Is there a complete gap above band 1 of a hexagonal lattice with space group P6mm?

An atom in the infinite continuum has H = −∇² + V with

V = −0.5 cos z − 0.2 [cos x + cos y + cos(x − y)] sin z.

The coordinates are the phases bᵢ·r of the cell's reciprocal basis, so ∇² = ∂x² + ∂x∂y + ∂y² + 0.5∂z², with energies in units of ħ²b₁²/2m. Reciprocal vectors G = (h, j, l) have integer entries, and |G|² = h² + hj + j² + 0.5l². Bound Δ = min E₂(k) − max E₁(k), over the whole Brillouin zone of the primitive cell.

Bounds are rounded outwards (lower ones down, upper ones up), and squared distances are rounded up. Percentages and bounds on Δ come from the printed numbers, unless marked “before rounding” or “by slope”.

Term by term V ≥ −(0.5×1 + 0.2×3) = −1.1, and subdividing the cell proves V ≥ v = −0.782.

Symmetry and time reversal leave 1/24 of the zone, a polyhedron with corners Γ = (0, 0, 0), A = (0, 0, 1/2), M = (1/2, 0, 0), K = (1/3, 1/3, 0), L = (1/2, 0, 1/2) and H = (1/3, 1/3, 1/2), where |k|² ≤ 11/24. Plane waves up to a cutoff give upper bounds. On the rest H(k) ≥ d(G) = (|G| − |k|max)² − 0.782. If every d exceeds 0.5, subtracting Σ V|G⟩⟨G|V/(d − 0.5) over them (Schur) gives a lower matrix, whose levels below 0.5 are lower bounds at every k. Where a coarse search puts the edges, the two matrices give:

G² up to | waves | least d | E₁ at H | E₂ at M
2 | 23 | (√3 − 0.677)² − 0.782 ≈ 0.3 | ≤ 0.1374, no lower bound | ≤ 0.0569, no lower bound
4.5 | 73 | (√5 − 0.677)² − 0.782 ≈ 1.6 | [0.1170, 0.1216] | [0.0486, 0.0498]
7.5 | 157 | (√8 − 0.677)² − 0.782 ≈ 3.8 | [0.119613, 0.119643] | [0.0493711, 0.0493764]

With 157 waves, the symmetry points and corners show that Δ ≤ 0.0494 − 0.1196 = −0.0702:

k | levels for V = 0 | E₁ | E₂
Γ | 0, 1/2 (×2) | [−0.2041, −0.2040] | [0.3884, 0.3885]
A | 1/8 (×2) | [−0.1885, −0.1884] | [0.2553, 0.2554]
M | 1/4 (×2) | [0.0345, 0.0346] | [0.0493, 0.0494]
K | 1/3 (×3) | [0.1062, 0.1063] | [0.1324, 0.1325]
L | 3/8 (×4) | [0.0493, 0.0494] | [0.0643, 0.0644]
H | 11/24 (×6) | [0.1196, 0.1197] | [0.1474, 0.1475]

In between, use that H(k) − |k|² is affine in k. Cut the domain into eight cells and freeze the lowest state of each centre. Its energy is at least E₁ and convex in k, so the corners prove E₁ ≤ 0.1579:

corners (worst 6 cells) | top Ritz value there
(1/6, 1/6, 1/4), (5/12, 1/6, 1/4), (1/3, 1/3, 1/4), H | −0.1083, 0.0707, 0.1311, 0.1579
Γ, A, L, H | −0.1332, −0.1773, 0.0689, 0.1516
(1/6, 1/6, 1/4), (5/12, 1/6, 1/4), L, H | −0.1026, 0.0774, 0.0667, 0.1477
(1/6, 1/6, 1/4), (5/12, 1/6, 1/4), K, (1/3, 1/3, 1/4) | −0.1091, 0.0705, 0.1361, 0.1310
(1/6, 1/6, 1/4), M, K, (5/12, 1/6, 1/4) | −0.1055, 0.0476, 0.1290, 0.0754
Γ, M, K, (1/6, 1/6, 1/4) | −0.2006, 0.0444, 0.1267, −0.1003

For E₂, cut the domain afresh, and in each cell add to the lower matrix a large multiple of the projector on the centre's lowest state. That has rank one, so the least eigenvalue μ is still at most E₂. For any point c, μ − |k − c|² is concave in k, so its least value at the corners bounds the whole cell. With rounded entries this gives E₂ ≥ 0.0236:

corners (worst 6 cells) | μ there | c | squared distance to c | least difference
Γ, M, K, H | 0.3832, 0.0424, 0.1159, 0.1298 | (0.45, 0.1, 0.15) | 0.2688, 0.0188, 0.0521, 0.1021 | 0.0236
(1/4, 0, 1/4), M, (1/2, 0, 1/4), (1/6, 1/6, 1/4) | 0.3135, 0.0424, 0.0495, 0.3163 | (0.5, 0, 0.1) | 0.0738, 0.0050, 0.0113, 0.0946 | 0.0374
(1/6, 1/6, 1/4), M, (1/2, 0, 1/4), (5/12, 1/6, 1/4) | 0.3158, 0.0428, 0.0500, 0.0703 | (0.5, 0, 0.1) | 0.0946, 0.0050, 0.0113, 0.0321 | 0.0378
Γ, M, (1/4, 0, 1/4), (1/6, 1/6, 1/4) | 0.3833, 0.0421, 0.3116, 0.3145 | M | 0.2500, 0, 0.0938, 0.1146 | 0.0421
(1/4, 0, 1/4), (1/2, 0, 1/4), L, (1/6, 1/6, 1/4) | 0.3133, 0.0495, 0.0572, 0.3161 | (0.5, 0, 0.34) | 0.0666, 0.0041, 0.0128, 0.0874 | 0.0444
(1/6, 1/6, 1/4), (1/2, 0, 1/4), L, (5/12, 1/6, 1/4) | 0.3156, 0.0500, 0.0577, 0.0703 | (0.5, 0, 0.34) | 0.0874, 0.0041, 0.0128, 0.0249 | 0.0449

Conversely, E₁ ≥ 0.119613 at H and E₂ ≤ 0.0493764 at M, so Δ ≤ −0.0702366. The slack is the distance to that, as a share of its size. Now bisect the worst cell repeatedly, each half keeping its parent's bound if that is better. Here the corner values and distances aren't rounded. For comparison, the last column uses only that √(E + 0.782) has slope at most 1 in k, with at least as many cells.

cells | max E₁ ≤ | min E₂ ≥ | Δ ≥ | slack | time | Δ ≥, by slope
3 + 3 | 0.2087 | 0.0177 | −0.1910 | 172% | 0.2 s | −1.3062
8 + 8 | 0.1579 | 0.0248 | −0.1331 | 90% | 0.8 s | −0.8748
40 + 40 | 0.1353 | 0.0428 | −0.0925 | 32% | 3.2 s | −0.4731
200 + 200 | 0.1246 | 0.0468 | −0.0778 | 11% | 14 s | −0.2465
800 + 800 | 0.11967 | 0.04868 | −0.07099 | 1.1% | 56 s | −0.1400

So −0.07099 ≤ Δ ≤ −0.0702366, and the bands overlap. Before rounding, the cutoff's uncertainty in the two levels behind the upper bound makes up 4.7% of this interval. Discarding the cells whose bounds rule them out puts the maximum within 0.16 of H and the minimum within 0.23 of M, up to symmetry, so the overlap is indirect.

The same proof at other depths gives:

V scaled by | max E₁ | min E₂ | Δ
0.5 | [0.3035, 0.3056] | [0.1882, 0.1895] | [−0.1174, −0.1140]
1 | [0.119613, 0.11967] | [0.04868, 0.0493764] | [−0.07099, −0.0702366]
1.5 | [−0.0847, −0.0765] | [−0.1302, −0.1249] | [−0.0537, −0.0402]
2 | [−0.3035, −0.2954] | [−0.3231, −0.3158] | [−0.0277, −0.0123]